Thermal correlation of the spin-½ XYZ model on the sodalite net at T = 30

The infinite sodalite net has sites A to F in each cell (x,y,z). The bonds are A–B, A–C, A–D(1,0,0), A–E(0,0,−1), B–C(0,1,0), B–D, B–F(0,0,−1), C–E, C–F(1,0,0), D–E(0,1,0), D–F, E–F and their translates, where a bare letter means cell 0. Each site has Pauli matrices X, Y, Z, and H is the sum of −XᵢXⱼ − 2 YᵢYⱼ − 3 ZᵢZⱼ over bonds. Bound ⟨Z₁Z₂⟩, where spin 1 is on A and spin 2 is on B, in any equilibrium state at temperature T = 30 that has all of H's symmetries.

Bounds are rounded outwards (lower ones down, upper ones up), unless marked "about". Gaps come from the printed numbers.

In equilibrium no local operator a can lower the free energy, which gives the energy–entropy balance ⟨a†[H,a]⟩/T ≥ ⟨a†a⟩ ln(⟨a†a⟩/⟨aa†⟩). The right side is convex, and so at least its tangent (1 + t)⟨a†a⟩ − c⟨aa†⟩ whenever c ≥ eᵗ.

Number the nearby sites 3 = C, 4 = D(1,0,0), 5 = E(0,0,−1), 6 = C(0,1,0), 7 = D, 8 = F(0,0,−1). Then [H, X₁] = 4iZ₁Y₂ − 6iY₁Z₂ + 4iZ₁Y₃ − 6iY₁Z₃ + 4iZ₁Y₄ − 6iY₁Z₄ + 4iZ₁Y₅ − 6iY₁Z₅ and [H, Z₁] = 2iY₁X₂ − 4iX₁Y₂ + 2iY₁X₃ − 4iX₁Y₃ + 2iY₁X₄ − 4iX₁Y₄ + 2iY₁X₅ − 4iX₁Y₅, and so on. Symmetry, with complex conjugation, reduces the averages needed below to m₁ = ⟨Z₁Z₂⟩, m₂ = ⟨X₁X₂⟩, m₃ = ⟨Y₁Y₂⟩, m₄ = ⟨Z₂Z₃⟩, m₅ = ⟨Z₂Z₅⟩, m₆ = ⟨Y₂Y₃⟩, m₇ = ⟨Y₂Y₅⟩, m₈ = ⟨X₂X₃⟩ and m₉ = ⟨X₂X₅⟩. Each inequality is scaled to whole numbers.

For a lower bound:
a = X₁X₂ − Y₁Y₂ has ⟨a†a⟩ = 2 + 2m₁, ⟨aa†⟩ = 2 + 2m₁ and ⟨a†[H,a]⟩ = 72m₁ + 12m₂ + 24m₃ + 48m₄ + 24m₅, and with t = 0, c = 1 gives 6m₁ + m₂ + 2m₃ + 4m₄ + 2m₅ ≥ 0.
a = X₂ + X₁ + iY₁Z₂ has ⟨a†a⟩ = 3 − 2m₁ + 2m₂ + 2m₃, ⟨aa†⟩ = 3 + 2m₁ + 2m₂ − 2m₃ and ⟨a†[H,a]⟩ = −4 + 64m₁ + 8m₂ + 36m₃ − 24m₄ − 12m₅ + 16m₆ + 8m₇, and with t = 1/8, c = 17/15 gives −13 + 798m₁ + 34m₂ − 398m₃ − 96m₄ − 48m₅ + 64m₆ + 32m₇ ≥ 0.
a = −iY₂ − X₁Z₂ − iY₁ has ⟨a†a⟩ = 3 − 2m₁ + 2m₂ + 2m₃, ⟨aa†⟩ = 3 + 2m₁ − 2m₂ + 2m₃ and ⟨a†[H,a]⟩ = −8 + 68m₁ + 12m₂ + 16m₃ − 24m₄ − 12m₅ + 8m₈ + 4m₉, and with t = 1/8, c = 17/15 gives −29 + 814m₁ − 494m₂ + 66m₃ − 96m₄ − 48m₅ + 32m₈ + 16m₉ ≥ 0.
a = −iY₂ + X₁Z₂ + iY₁ − Z₁X₂ has ⟨a†a⟩ = 4 − 4m₁ − 4m₂ − 4m₃, ⟨aa†⟩ = 4 + 4m₁ + 4m₂ − 4m₃ and ⟨a†[H,a]⟩ = −32 + 104m₁ + 56m₂ + 80m₃ − 48m₄ − 24m₅ − 32m₆ − 16m₇ − 16m₈ − 8m₉, and with t = −1/8, c = 23/26 gives −401 + 4097m₁ + 3473m₂ + 1025m₃ − 624m₄ − 312m₅ − 416m₆ − 208m₇ − 208m₈ − 104m₉ ≥ 0.
Added with weights 1004, 13, 17, 2, these make −1464 + 38430m₁ − 6m₂ + 6m₃ − 112m₄ − 56m₅ + 128m₈ + 64m₉ ≥ 0. As no m exceeds 1 in size, m₁ ≥ 26/915, about 0.028.

For an upper bound:
a = X₁X₂ + Y₁Y₂ has ⟨a†a⟩ = 2 − 2m₁, ⟨aa†⟩ = 2 − 2m₁ and ⟨a†[H,a]⟩ = 72m₁ + 12m₂ + 24m₃ − 48m₄ − 24m₅, and with t = 0, c = 1 gives 6m₁ + m₂ + 2m₃ − 4m₄ − 2m₅ ≥ 0.
a = −iY₂ + X₁Z₂ − iY₁ + Z₁X₂ has ⟨a†a⟩ = 4 + 4m₁ − 4m₂ + 4m₃, ⟨aa†⟩ = 4 − 4m₁ + 4m₂ + 4m₃ and ⟨a†[H,a]⟩ = 16 + 88m₁ + 8m₂ + 64m₃ + 48m₄ + 24m₅ + 32m₆ + 16m₇ − 16m₈ − 8m₉, and with t = 1/2, c = 5/3 gives 9 − 73m₁ + 97m₂ + 21m₃ + 12m₄ + 6m₅ + 8m₆ + 4m₇ − 4m₈ − 2m₉ ≥ 0.
a = −iY₂ − X₁Z₂ + iY₁ + Z₁X₂ has ⟨a†a⟩ = 4 + 4m₁ + 4m₂ − 4m₃, ⟨aa†⟩ = 4 − 4m₁ − 4m₂ − 4m₃ and ⟨a†[H,a]⟩ = 32 + 104m₁ + 56m₂ + 16m₃ + 48m₄ + 24m₅ − 32m₆ − 16m₇ + 16m₈ + 8m₉, and with t = 1/2, c = 5/3 gives 13 − 69m₁ − 81m₂ − m₃ + 12m₄ + 6m₅ − 8m₆ − 4m₇ + 4m₈ + 2m₉ ≥ 0.
a = X₂ − X₁ + iY₁Z₂ − iZ₁Y₂ has ⟨a†a⟩ = 4 + 4m₁ − 4m₂ + 4m₃, ⟨aa†⟩ = 4 − 4m₁ − 4m₂ − 4m₃ and ⟨a†[H,a]⟩ = 40 + 112m₁ − 16m₂ + 88m₃ + 48m₄ + 24m₅ + 32m₆ + 16m₇ − 16m₈ − 8m₉, and with t = 1, c = 11/4 gives 65 − 229m₁ − 53m₂ − 241m₃ + 24m₄ + 12m₅ + 16m₆ + 8m₇ − 8m₈ − 4m₉ ≥ 0.
Added with weights 104, 14, 17, 2, these make 477 − 2029m₁ − 21m₂ + 3m₃ + 4m₄ + 2m₅ + 8m₆ + 4m₇ − 4m₈ − 2m₉ ≥ 0. As no m exceeds 1 in size, m₁ ≤ 525/2029, about 0.259.

Imposing this for every a on k connected sites, at 12 equally spaced t up to ±0.55, with stationarity and positive density matrices on k + 1 sites, is a semidefinite program. Gaps are relative to a 14-site cluster's uncertified 0.097.
k | shapes of k sites | unknown averages | m₁ ≥ | m₁ ≤ | gap | time
1 | 1 | 3 | −0.288 | 1.000 | 1328% | 0.1 s
2 | 1 | 9 | 0.041 | 0.222 | 187% | 0.2 s
3 | 2 | 93 | 0.063 | 0.167 | 107% | 4 s

At k = 3, the range is [−1.000, 1.000] without the balance inequalities, [0.063, 0.324] with only the negative t, [0.058, 0.169] with only the positive t, and [0.062, 0.172] with four t up to ±0.45. Leaving out stationarity changes neither end by as much as 0.001. At other temperatures, with the t spaced to suit, it is [0.022, 0.028] at T = 120, [0.040, 0.064] at T = 60, [0.075, 0.489] at T = 15 and [0.053, 0.912] at T = 15/2.